The ground-state spin of Ni₉ as a centred wheel with 8 spokes

All 9 sites are Ni²⁺ (s = 1). H = Σ J Sᵢ·Sⱼ over 16 bonds (model values, cm⁻¹):
J = 12 on 1–2, 1–8, 2–3, 3–4, 4–5, 5–6, 6–7, 7–8
J = 4 on 1–9, 2–9, 3–9, 4–9, 5–9, 6–9, 7–9, 8–9
Without diagonalizing, which total spin from 0 to 9 has the least energy E(S)? M is the total Sᶻ.

Bounds are rounded outwards (lower ones down, upper ones up) unless marked “about”. Differences and the percentage come from the printed bounds.

Lieb–Mattis fails on the loop 1–2–9–1, with its 3 antiferromagnetic bonds. A best collinear state turns 2, 4, 6, 8 down and frustrates 1–9, 3–9, 5–9, 7–9, for an energy −128 + 2×16 = −96 and |M| = 1.

S(A) sums the spins on the sites A, and a ⊗ b → c gives the sizes of two spins and of their sum. In a coupled state Sᵢ acts as gᵢS(A) (projection theorem), with g = 1 at first. Joining A to B adds the energy K times the product S(A)·S(B), where K = Σ J gᵢgⱼ over the bonds between them:
  Align S(1,3) to 2: g = 1/2.
  Align S(4,6) to 2: g = 1/2.
  S(4,6) with S₅, 2 ⊗ 1 → 1: product (2 − 6 − 2)/2 = −3, K = 2×12×(1/2) = 12, energy −36; g scales by (6 − 3)/2 = 3/2 and −1/2.
  S(4,5,6) with S₈, 1 ⊗ 1 → 2: product (6 − 2 − 2)/2 = 1, K = 0, energy 0; g scales by 1/2 and 1/2.
  S(4,5,6,8) with S₇, 2 ⊗ 1 → 1: product (2 − 6 − 2)/2 = −3, K = 12×(3/8) + 12×(1/2) = 10.5, energy −31.5; g scales by (6 − 3)/2 = 3/2 and −1/2.
  S₂ with S(4…8), 1 ⊗ 1 → 2: product (6 − 2 − 2)/2 = 1, K = 0, energy 0; g scales by 1/2 and 1/2.
  S(1,3) with S(2,4…8), 2 ⊗ 2 → 0: product (0 − 6 − 6)/2 = −6, K = 2×12×(1/2)×(1/2) + 12×(3/8)×(1/2) + 12×(9/32)×(1/2) = 9.9375, energy −59.625.
So min E ≤ −36 − 31.5 − 59.625 = −127.125, with S = 1 carried by S₉. A matrix-product state certifies E(0) ≤ −136.92. Any sector with a lower bound above that is out.

Split H − 32M into solvable pieces and their symmetry images, whose minima add up to a lower bound. M′ is a piece's own M:
  6 S₁·S₂ − 6M′ is least at 1 ⊗ 1 → 0: 6×(−2) − 6×0 = −12; likewise S₁·S₈, S₂·S₃, S₃·S₄, S₄·S₅, S₅·S₆, S₆·S₇ and S₇·S₈
  2 S₁·S(2,8) − 4M′ is least at 1 ⊗ 2 → 1: 2×(−3) − 4×1 = −10 [8 images]
  S(1,2,9)² − 4M′ is least at spin 1: 2 − 4×1 = −2 [8 images]
Bonds in several pieces get their full J: 6 + 3×2 = 12 on 1–2; 2×2 = 4 on 1–9 (and bonds equivalent by symmetry). The pieces' fields total 2×6 + 5×4 = 32 on 1…8; 8×4 = 32 on 9. Subtract the squares' s(s+1) terms, 48. The sum is −8×12 − 8×10 − 8×2 − 48 = −240, so at M = S, E(S) ≥ −240 + 32S. That reaches −136.92 at S ≈ 3.22, and excludes S ≥ 4.

A moment bound minimizes ⟨H⟩ requiring only ⟨O†O⟩ ≥ 0 for spin polynomials O of a given degree (at degree 3, scalars and vectors on connected sites), and that S² acts as S(S+1) in the moments used. Optimality adds two facts about a sector's lowest state: ⟨[H, Sᵢ·Sⱼ×Sₖ]⟩ = 0, and ⟨[O, [H, O]]⟩ ≥ 0 for O = Σ c Sᵢ·Sⱼ. Certified bounds on E(S) (costs are for S = 0), with a dash where one wasn't run:
S | multiplets | degree 1 (5 moments, <0.1 s) ≥ | degree 2 (64, <0.1 s) ≥ | + optimality (64, 0.1 s) ≥ | + degree 3 (309, 2 s) ≥ | trial ≤
0 | 232 | −194.01 | −139.18 | −138.69 | −137.29 | −136.92
1 | 603 | −192.01 | −137.39 | −136.93 | −136.30 | −136.04
2 | 750 | −182.93 | −127.19 | – | – | –
3 | 672 | −167.80 | −110.34 | – | – | –
The spins not listed are already excluded.

Degree 1 removes none; degree 2 removes S = 2 and 3; optimality removes none; degree 3 removes S = 1. E(0) is enclosed to 0.37 cm⁻¹ (0.27% of 136.92). So the ground state has S = 0, and not the collinear 1. The lowest level of another spin lies between −136.3 + 136.92 = 0.62 and −136.04 + 137.29 = 1.25 cm⁻¹ higher. In H − hM, no higher spin crosses before h = 0.62 cm⁻¹, about 0.66 T at g = 2 (0.9337 cm⁻¹ per tesla).

Uncertified, symmetrized ⟨Sᵢ·Sⱼ⟩ at S = 0 in the last relaxation (trial state in brackets), for one bond of each symmetry class: −1.35 (−1.34) on 1–2, −0.25 (−0.25) on 1–9.